Onsager's bound for 61 line charges in a round harmonic trap

61 classical line charges (or point vortices) move in a plane: 25 of kind A (charge q = 1, stiffness s = 1), 6 of kind B (charge q = 1, stiffness s = 6) and 30 of kind C (charge q = 2, stiffness s = 8). A pair at distance r has the energy −qq′ ln r, and the trap gives each particle qsρ²/2, where ρ is its distance from the centre. Enclose the lowest energy E₀.

Bounds are rounded outwards (lower ones down, upper ones up). Percentage gaps come from the printed bounds.

Onsager's idea is to smear each charge over a disc of radius a. By Newton's theorem that can only lower the repulsions, and it adds the self-energy q²(1/8 − ½ ln a). The result is a charged fluid, whose energy is convex in its density, so it can't lie below the fluid's equilibrium.

The fluid. A layer that encloses the charge y balances at ρ² = y/s, and adds (y/2)(1 − ln(y/s)) per unit charge, whose integral is y²(3/8 − ¼ ln(y/s)). Stiffer kinds lie inside, with empty gaps between them.
kind | y | ρ | energy
C | 0 to 60 | 0 to 2.739 | −463.41
B | 60 to 66 | 3.162 to 3.317 | −255.48
A | 66 to 91 | 8.124 to 9.539 | −3304.20
The total is −4023.09.

Smearing also raises a particle's trap energy by (1/4)qsa². The two costs are least at a² = q/s, when the disc has the fluid's density, and then total q²(3/8 − ½ ln a). The table uses the unrounded a.
kind | a | cost each | cost in all
A | 1 | 0.375 | 9.38
B | 0.4082 | 0.82294 | 4.94
C | 0.5 | 2.88629 | 86.59
Subtracting 100.91 gives E₀ ≥ −4124.00.

The best of 300 numerical descents gives −4124.00 ≤ E₀ ≤ −4120.19. Its particles lie at these ρ:
kind | fluid | crystal | 2a | median distance to the nearest particle of any kind
A | 8.12–9.54 | 25 at 8.83 | 2.00 | 2.21
B | 3.16–3.32 | 6 at 3.21 | 0.82 | 1.07
C | 0.00–2.74 | 4 at 0.60–0.64, 10 at 1.38–1.55, 16 at 2.21–2.45 | 1.00 | 0.87

Overlapping discs account for 1.5% of the gap (uncertified, from unrounded values): 58 CC pairs within 1.00, the closest at 0.87. The rest is the smeared crystal's energy above the fluid's. Relative to Σq² = 151, the gap is 2.5%. Other shapes, each at its best size, do no better:
smearing | lower bound | gap
hollow rings | −4131.3 | 7.4%
Gaussian clouds | −4126.91 | 4.5%
discs of one radius, 0.528 | −4127.90 | 5.1%